Density-matrix bounds for nitrosyl fluoride (FNO) as the orbital space grows

The model geometry is Cs, with these bond lengths in Å: N–F 1.45; N–O 1.14. Angle: O–N–F 111°. H(M) is the Coulomb Hamiltonian of 6 electrons in the 3 highest filled orbitals of restricted Hartree–Fock/cc-pVDZ and the first M − 3 of their MP2 natural virtual orbitals, with 9 inner orbitals (8 a′, 1 a″) kept full. This finite model is defined by its integrals in double precision, and its lower bounds say nothing about the continuum.

Orbitals (Cs labels; main atomic weights; outer means beyond the valence shells):
1 (a′): on F; F 2p 82%, O 2p 12%
2 (a″): mixed π; F 2p 67%, O 2p 27%
3 (a′): in-plane π*(N–O); O 2p 40%, F 2p 30%
4 (a′): σ*(N–F); N 2p 52%, F 2p 23%, non-valence 10%
5 (a″): π*(N–O); N 2p 45%, O 2p 27%, non-valence 26%
6 (a′), 7 (a″): outer F p
8 (a′): outer
9 (a′): partly outer
10 (a′), 11 (a″), 12 (a′), 13 (a″), 14 (a′): outer F d

E(M) is its lowest singlet eigenvalue, in millihartree (mEh) from the Hartree–Fock determinant Φ, at −228.6356 hartree. How tight are the lower bounds at M = 4, 5, 6, 8, 9, 11 and 14, and does a bound for one space hold in the next?

Energy bounds are rounded outwards (lower ones down, upper ones up), and the tabulated MP2, CCSD and CCSD(T) energies towards E. The gaps and percentages that follow come from the printed numbers, and are rounded up where marked ≤.

⟨H⟩ is linear in the one- and two-electron density matrices (the moments), so its minimum under conditions that every state obeys is a lower bound, here certified in interval arithmetic. The minimizing moments are called the optimum. With annihilators a, occupations n = a†a and their total N, ⟨B†B⟩ ≥ 0 for any linear combination B of monomials aa (D), a†a† (Q) or a†a (G). For aaa (T1) or a†aa (T2), the three-electron terms cancel in ⟨B†B + BB†⟩ ≥ 0. The moments are spin-invariant, and obey the sum rules ⟨X(N − 6)⟩ = ⟨XS_z⟩ = 0 for X = 1 or a†a.

The MP2 occupations of orbitals 4 to 14 are 0.025, 0.020, 0.010, 0.0038, 0.0025, 0.0017, 0.0014, 0.0013, 0.0012, 0.00095, 0.00093. Full CI gives the trial states Ψ, which are numerically exact.
M | determinants | totally symmetric singlet functions | distinct moments | E ≤
4 | C(4,3)² = 16 | 7 | 53 | −15.8445
5 | C(5,3)² = 100 | 28 | 106 | −43.2876
6 | C(6,3)² = 400 | 95 | 204 | −65.9582
8 | C(8,3)² = 3,136 | 606 | 583 | −79.8917
9 | C(9,3)² = 7,056 | 1,292 | 918 | −82.8316
11 | C(11,3)² = 27,225 | 4,595 | 1,969 | −92.17
14 | C(14,3)² = 132,496 | 20,840 | 5,041 | −105.97

Lower bounds, each with its gap over the correlation energy −E(M) and its seconds (– was not run):
M | DQ | DQG | DQG+T1 | DQG+T1+T2
4 | −15.8446 (≤ 0.00064%, 0.01) | −15.8446 (≤ 0.00064%, 0.02) | −15.8446 (≤ 0.00064%, 0.02) | −15.8446 (≤ 0.00064%, 0.04)
5 | −157.4 (264%, 0.01) | −44.337 (2.4%, 0.03) | −43.925 (1.5%, 0.04) | −43.4090 (0.28%, 0.1)
6 | −390 (491%, 0.02) | −68.17 (3.4%, 0.05) | −67.092 (1.7%, 0.08) | −66.1111 (0.23%, 0.4)
8 | −494 (518%, 0.1) | −84.21 (5.4%, 0.3) | −82.81 (3.7%, 0.7) | −80.0561 (0.21%, 4.6)
9 | −510 (516%, 0.3) | −87.51 (5.6%, 0.6) | −86.36 (4.3%, 1.4) | −83.0013 (0.20%, 13)
11 | −541 (487%, 2.1) | −98.79 (7.2%, 3.5) | −97.78 (6.1%, 8.0) | –
14 | −602 (468%, 25) | −113.57 (7.2%, 40) | – | –
At M = 4 there are only two holes, for which Q is exact.

At M = 5 (moments are uncertified), the DQG optimum violates T1, for example on orbitals 2 [mixed π], 3 [in-plane π*(N–O)], 4 [σ*(N–F)] and 5 [π*(N–O)]. Take B₁ = a₅↑a₄↑a₃↓ and B₂ = a₅↓a₅↑a₂↑ (braces are anticommutators).
rounded mean of | Ψ | DQG
{B₁†, B₁} = n₃↓n₄↑n₅↑ + (1−n₃↓)(1−n₄↑)(1−n₅↑) = 1 − n₃↓ − n₄↑ − n₅↑ + n₃↓n₄↑ + n₃↓n₅↑ + n₄↑n₅↑ | 0.0056 | 0.0059
{B₂†, B₂} = n₂↑n₅↑n₅↓ + (1−n₂↑)(1−n₅↑)(1−n₅↓) | 0.0004 | 0.0003
{B₁†, B₂} = −[n₅↑ + (1−n₅↑)]a†₃↓a†₄↑a₅↓a₂↑ = −a†₃↓a†₄↑a₅↓a₂↑ | 0.0013 | 0.0025
In the last column the cross term's size exceeds the Cauchy–Schwarz limit √(0.0059×0.0003) = 0.0013. For B = B₁ − 2B₂, ⟨B†B + BB†⟩ = 0.0059 + 4×0.0003 − 4×0.0025 = −0.0029, against 0.0020 in Ψ. Alone, this 2×2 block gives E ≥ −44.293, closing 4.2% of the gap.

At M = 5, the DQG optimum violates T2, for example on orbitals 2 [mixed π], 3 [in-plane π*(N–O)], 4 [σ*(N–F)] and 5 [π*(N–O)]. Take B₁ = a†₅↓a₅↑a₄↑ and B₂ = a†₃↓a₅↑a₂↑.
rounded mean of | Ψ | DQG
{B₁†, B₁} = n₄↑n₅↑(1−n₅↓) + (1−n₄↑)(1−n₅↑)n₅↓ = n₅↓ + n₄↑n₅↑ − n₄↑n₅↓ − n₅↑n₅↓ | 0.0057 | 0.0061
{B₂†, B₂} = n₂↑(1−n₃↓)n₅↑ + (1−n₂↑)n₃↓(1−n₅↑) | 0.0004 | 0.0002
{B₁†, B₂} = [n₅↑ + (1−n₅↑)]a†₃↓a†₄↑a₅↓a₂↑ = a†₃↓a†₄↑a₅↓a₂↑ | −0.0013 | −0.0025
In the last column the cross term's size exceeds the Cauchy–Schwarz limit √(0.0061×0.0002) = 0.0011. For B = B₁ + 2B₂, ⟨B†B + BB†⟩ = 0.0061 + 4×0.0002 − 4×0.0025 = −0.0031, against 0.0021 in Ψ. Alone, this 2×2 block gives E ≥ −44.276, closing 5.8% of the gap.

At M = 6, the DQG optimum violates T1, for example on orbitals 3 [in-plane π*(N–O)], 4 [σ*(N–F)] and 5 [π*(N–O)]. For B = a₅↓a₄↑a₃↑, {B†, B} = n₃↑n₄↑n₅↓ + (1−n₃↑)(1−n₄↑)(1−n₅↓) = 1 − n₃↑ − n₄↑ − n₅↓ + n₃↑n₄↑ + n₃↑n₅↓ + n₄↑n₅↓ has the mean 0.0005 in Ψ, but −0.0011 in that optimum. Alone, this inequality gives E ≥ −68.08, closing 4.1% of the gap.

At M = 6, the DQG optimum violates T2, for example on orbitals 1 [on F], 5 [π*(N–O)] and 6 [outer F p]. For B = a†₅↓a₆↑a₁↑, {B†, B} = n₁↑(1−n₅↓)n₆↑ + (1−n₁↑)n₅↓(1−n₆↑) = n₅↓ − n₁↑n₅↓ + n₁↑n₆↑ − n₅↓n₆↑ has the mean 0.0004 in Ψ, but −0.0009 in that optimum. Alone, this inequality gives E ≥ −68.09, closing 3.6% of the gap.

The best bounds enclose the fall in E at each step. The last two columns name the first trial state that lies below the smaller space's lower bound.
step | at least | at most | undercuts DQG | undercuts DQ
4 → 5 | −15.8446 − (−43.2876) = 27.443 | −15.8445 − (−43.4090) = 27.5645 | M = 5 | M = 5
5 → 6 | −43.4090 − (−65.9582) = 22.5492 | −43.2876 − (−66.1111) = 22.8235 | M = 6 | none here
6 → 8 | −66.1111 − (−79.8917) = 13.7806 | −65.9582 − (−80.0561) = 14.0979 | M = 8 | none here
8 → 9 | −80.0561 − (−82.8316) = 2.7755 | −79.8917 − (−83.0013) = 3.1096 | M = 11 | none here
9 → 11 | −83.0013 − (−92.17) = 9.1687 | −82.8316 − (−97.78) = 14.9484 | M = 11 | none here
11 → 14 | −97.78 − (−105.97) = 8.19 | −92.17 − (−113.57) = 21.4 | M = 14 | none here
So a bound does not carry over: the best one for M = 4, 5, 6, 8, 9 or 11 is provably false in the next space.

Floating-point approximations, and the side of E(M) on which the bounds put them:
M | MP2 | CCSD | CCSD(T)
4 | −10.5 above | −15.8446 undecided | −15.8446 undecided
5 | −35.2 above | −42.95 above | −43.139 above
6 | −60.4 above | −65.38 above | −65.71 above
8 | −72.3 above | −78.36 above | −79.69 above
9 | −75.4 above | −81.17 above | −82.649 above
11 | −84.3 above | −90.43 above | −91.99 above
14 | −97.8 above | −103.9 above | −105.79 above
With all 30 virtual orbitals, MP2 gives −113.1.